Lowest energy at 4 flux quanta per cell in a rectangular lattice with plane group pg

A spinless charge in the infinite plane has H = (−i∇ − A)² + V, with

V = −0.2 C₁ − 0.2 C₂ + 0.1 C₃
C₁ = cos x
C₂ = sin x sin y
C₃ = sin 2y

The coordinates are the phases bᵢ·r of the cell's reciprocal basis, so ∇² = ∂x² + 2∂y², with energies in units of ħ²b₁²/2m. Reciprocal vectors G = (h, j) have integer entries, and |G|² = h² + 2j². Lengths are in units of 1/b₁. The field B = curl A is uniform, and B times the cell's area is 2π × 4. Bound the bottom E₀ of the spectrum.

Bounds are rounded outwards (lower ones down, upper ones up) unless marked ≈, and the factors exp(−X/2) and √(1 − exp(−X)) below are rounded up. Percentages come from the printed numbers.

The cell's area is 4π²/√2, so B ≈ 0.9003163, and without V the Landau levels are (2n + 1)B. Term by term V ≥ −(0.2×1 + 0.2×1 + 0.1×1) = −0.5, and subdividing the cell proves V ≥ v = −0.353. Hence E₀ ≥ B + v ≥ 0.547. By the diamagnetic inequality, E₀ is also at least its value with no field, which plane waves put above −0.024. To mix the two, let K = (−i∇ − A)² ≥ B and write H = 0.9K + (0.1K + V). The bracket is at least the bottom of −0.1∇² + V, which plane waves put above −0.132. So E₀ ≥ 0.9B − 0.132 ≥ 0.678, better than either.

Let P project on the lowest Landau level. It turns a wave exp(iG·r) into exp(−X/2) times a unitary, with X = |G|²/2B. These are the waves of V and V²:

wave | G² | sum of coefficients' sizes ≤ | X | exp(−X/2) ≤
C₁ | 1 | 1 | 0.5554 | 0.758
C₂ | 3 | 1 | 1.666 | 0.435
C₃ | 8 | 1 | 4.443 | 0.109
C₄ = sin x cos y | 3 | 1 | 1.666 | 0.435
C₅ = cos 2x | 4 | 1 | 2.22 | 0.330
C₆ = sin 2x sin y | 6 | 1 | 3.3322 | 0.189
C₇ = cos 2y | 8 | 1 | 4.44 | 0.109
C₈ = cos x sin 2y | 9 | 1 | 5.00 | 0.083
C₉ = cos 2x cos 2y | 12 | 1 | 6.66 | 0.036
C₁₀ = sin x cos 3y | 19 | 1 | 10.55 | 0.006
C₁₁ = cos 4y | 32 | 1 | 17.8 | 0.001

So ‖PVP‖ ≤ 0.2×0.758 + 0.2×0.435 + 0.1×0.109 = 0.2495. Each wave leaks out of the level with amplitude √(1 − exp(−X)), so the squared coupling to higher levels is at most (0.2×0.653 + 0.2×0.901 + 0.1×0.995)² ≤ 0.1684. It's also at most ‖PV²P‖, and
V² = 0.035 − 0.02 C₄ + 0.01 C₅ + 0.04 C₆ − 0.01 C₇ − 0.04 C₈ + 0.01 C₉ + 0.02 C₁₀ − 0.005 C₁₁
makes that at most 0.035 + 0.02×0.435 + 0.01×0.33 + 0.04×0.189 + 0.01×0.109 + 0.04×0.083 + 0.01×0.036 + 0.02×0.006 + 0.005×0.001 ≤ 0.0595. The two blocks of H are at least B − 0.2495 ≥ 0.6508 and 3B + v ≥ 2.3479. The 2×2 matrix with that diagonal and squared coupling 0.0595 gives E₀ ≥ 0.616, which is no improvement. From above, the level's Gaussian state damps each wave by exp(−X). Centred at (1/6, 1/2)π, where C₁ ≈ 0.866, C₂ ≈ 0.500 and C₃ ≈ 0, it gives E₀ ≤ 0.783.

The unitaries for (1, 0) and (0, 1) commute up to exp(±2πi × 1/4), so they reduce to 4×4 clock and shift matrices, times phases exp(iθ₁) and exp(iθ₂). Now let P keep N levels. At each θ, Ritz's method gives an upper bound. Any E < (2N + 1)B + v is a lower one if no eigenvalue falls below it on subtracting [PV²P − (PVP)²]/[(2N + 1)B + v − E] (Schur). The best state's energy is stationary in θ, so a grid of half-spacing δ misses it by at most ½Σ|V(G)|(|h| + |j|)²δ² ≈ 0.700δ², an allowance that the lower bounds include.

N | (2N + 1)B + v | E₀ ≥ | E₀ ≤ | width/(B − E₀) | allowance for θ | time
1 | 2.35 | 0.7280 | 0.7369 | 5.3% | 0.00015 | 0.5 s
2 | 4.15 | 0.7322 | 0.7356 | 2.0% | 1.6×10⁻⁵ | 1.3 s
4 | 7.75 | 0.73343 | 0.73406 | 0.38% | 1.6×10⁻⁵ | 1.8 s
8 | 14.95 | 0.733575 | 0.733610 | 0.021% | 1.6×10⁻⁵ | 2.8 s
20 | 36.56 | 0.733578 | 0.733595 | 0.010% | 1.6×10⁻⁵ | 11 s

So 0.733578 ≤ E₀ ≤ 0.733595, and the lattice lowers the energy by between 0.166721 and 0.166739. The lowest level's upper bound alone finds 98% of the proved 0.166721. At other fields:

flux quanta | B | E₀ | B − E₀
0 | 0 | [−0.024, −0.023] | [0.023, 0.024]
2 | 0.4502 | [0.321, 0.323] | [0.127, 0.130]
4 | 0.9003163 | [0.733578, 0.733595] | [0.166721, 0.166739]
8 | 1.8006 | [1.598, 1.599] | [0.201, 0.203]